A wire network of eight cells at flux 1/2 per square

1 2 3 ·
1 4 4 5
6 7 8 8

Equal digits mark the unit squares of one cell, and thin wires follow the cells' outlines. With f = 1/2 flux quanta per square, bound the lowest eigenvalue λ of (−i d/ds − a)², where a is the vector potential along a wire and junctions are Kirchhoff. In a superconductor, λ sets the Little–Parks shift of Tc.

Bounds are rounded outwards (lower ones down, upper ones up). Percentages come from the printed bounds.

From the picture's lower left corner, the junctions are at A(1, 3), B(2, 3), C(1, 2), D(2, 2), E(3, 2), F(0, 1), G(1, 1), H(2, 1), I(3, 1), J(4, 1), K(1, 0), L(2, 0). A ring of length P whose flux is δ from an integer costs at least (2πδ/P)². Share out each wire's kinetic energy among rings:

cells enclosed | wires | P | flux | level | share | share×level ≥
2 | AB AC BD CD | 4 | 1/2 | π²/16 | 1/5 | 0.123
3 | BD BE DE | 4 | 1/2 | π²/16 | 3/10 | 0.185
5 | EI EJ IJ | 4 | 1/2 | π²/16 | 1/5 | 0.123
6 | FG FK GK | 4 | 1/2 | π²/16 | 1/10 | 0.061
7 | GH GK HL KL | 4 | 1/2 | π²/16 | 1/5 | 0.123
1, 2 | AB AF BD CD CG FG | 8 | 3/2 | π²/64 | 1/2 | 0.077
1, 6 | AC AF CG FK GK | 8 | 3/2 | π²/64 | 1/2 | 0.077
5, 8 | EI EJ HI HL JL | 8 | 3/2 | π²/64 | 7/10 | 0.107
7, 8 | GH GK HI IJ JL KL | 8 | 3/2 | π²/64 | 1/5 | 0.030
5, 6, 7, 8 | EI EJ FG FK GH HI JL KL | 12 | 5/2 | π²/144 | 1/10 | 0.006

No wire's shares may exceed 1 in all, and each wire collects share×level from every ring through it. The phase θ is for later.

wire | cells beside it | ℓ | θ = 2πf∫x dy | share used | cost per probability
AB | 2 | 1 | 0 | 7/10 | 0.123 + 0.077 = 0.200
AC | 1, 2 | 1 | −π | 7/10 | 0.123 + 0.077 = 0.200
AF | 1 | 3 | 0 | 1 | 0.077 + 0.077 = 0.154
BD | 2, 3 | 1 | −2π | 1 | 0.123 + 0.185 + 0.077 = 0.385
BE | 3 | 2 | −3π | 3/10 | 0.185
CD | 2, 4 | 1 | 0 | 7/10 | 0.123 + 0.077 = 0.200
CG | 1, 4 | 1 | −π | 1 | 0.077 + 0.077 = 0.154
DE | 3, 4 | 1 | 0 | 3/10 | 0.185
EI | 4, 5 | 1 | −3π | 1 | 0.123 + 0.107 + 0.006 = 0.236
EJ | 5 | 2 | −4π | 1 | 0.123 + 0.107 + 0.006 = 0.236
FG | 1, 6 | 1 | 0 | 7/10 | 0.061 + 0.077 + 0.006 = 0.144
FK | 6 | 2 | 0 | 7/10 | 0.061 + 0.077 + 0.006 = 0.144
GH | 4, 7 | 1 | 0 | 1/2 | 0.123 + 0.030 + 0.006 = 0.159
GK | 6, 7 | 1 | −π | 1 | 0.061 + 0.123 + 0.077 + 0.030 = 0.291
HI | 4, 8 | 1 | 0 | 1 | 0.107 + 0.030 + 0.006 = 0.143
HL | 7, 8 | 1 | −2π | 9/10 | 0.123 + 0.107 = 0.230
IJ | 5, 8 | 1 | 0 | 2/5 | 0.123 + 0.030 = 0.153
JL | 8 | 3 | −4π | 1 | 0.107 + 0.030 + 0.006 = 0.143
KL | 7 | 1 | 0 | 1/2 | 0.123 + 0.030 + 0.006 = 0.159

The cheapest wire bounds the whole, so λ ≥ 0.143, set by HI and JL. From above, London's trial state has constant modulus. If its phase winds (1, 0, 1, 1, 1, 1, 0, 1) times around the cells, its loop currents 2πj obey Kirchhoff's equations, with lengths as resistances and winding − flux as the source:

6j₁ − j₂ − j₄ − j₆ = 1 − 1
−j₁ + 4j₂ − j₃ − j₄ = −1/2
−j₂ + 4j₃ − j₄ = 1 − 1/2
−j₁ − j₂ − j₃ + 6j₄ − j₅ − j₇ − j₈ = 1 − 1
−j₄ + 4j₅ − j₈ = 1 − 1/2
−j₁ + 4j₆ − j₇ = 1 − 1/2
−j₄ − j₆ + 4j₇ − j₈ = −1/2
−j₄ − j₅ − j₇ + 6j₈ = 1 − 1

Thus j ≈ (0.0021, −0.0968, 0.1028, 0.0079, 0.1287, 0.1015, −0.0959, 0.0068), and Σj×(right side) ≈ 0.2629. Times 4π², over the total length 26, this gives λ ≤ 0.3992. The windings (1, 0, 1, 1, 0, 0, 1, 1) give the next-lowest value, 0.4126.

Solving on each wire gives an exact count. The levels below k² number Σ⌊kℓ/π⌋ plus the negative pivots of the Hermitian matrix with diagonal Σ cot kℓ and off-diagonals −Σexp(iθ)/sin kℓ.

Here every kℓ is below π, so only the pivots count.

k | pivots, A to L | count
0.4959 | 3.78, 3.18, 3.95, 3.71, 3.93, 2.05, 2.99, 4.07, 2.92, 1.60, 3.44, 9.4×10⁻⁵ | 0
0.496 | 3.78, 3.18, 3.95, 3.71, 3.93, 2.05, 2.98, 4.06, 2.92, 1.60, 3.44, −0.0031 | 1

The count gives 0.245916 ≤ λ ≤ 0.246016. The rings reach 58% of that upper bound, and London's exceeds it by 62%.

The three methods at this and other fields:

flux f | rings' bound, best shares | λ | London's bound | windings
1/16 | 0.0385 | 0.0552 to 0.0553 | 0.0566 | (0, 0, 0, 0, 0, 0, 0, 0)
1/8 | 0.0673 | 0.133 to 0.134 | 0.164 | (0, 0, 0, 1, 0, 0, 0, 0)
3/16 | 0.103 | 0.204 to 0.205 | 0.227 | (0, 0, 0, 1, 0, 0, 0, 0)
1/4 | 0.127 | 0.250 to 0.251 | 0.270 | (1, 0, 0, 1, 0, 0, 0, 1)
3/8 | 0.0920 | 0.268 to 0.269 | 0.355 | (1, 0, 0, 1, 0, 0, 0, 1)
1/2 | 0.154 | 0.245916 to 0.246016 | 0.400 | (1, 0, 1, 1, 1, 1, 0, 1)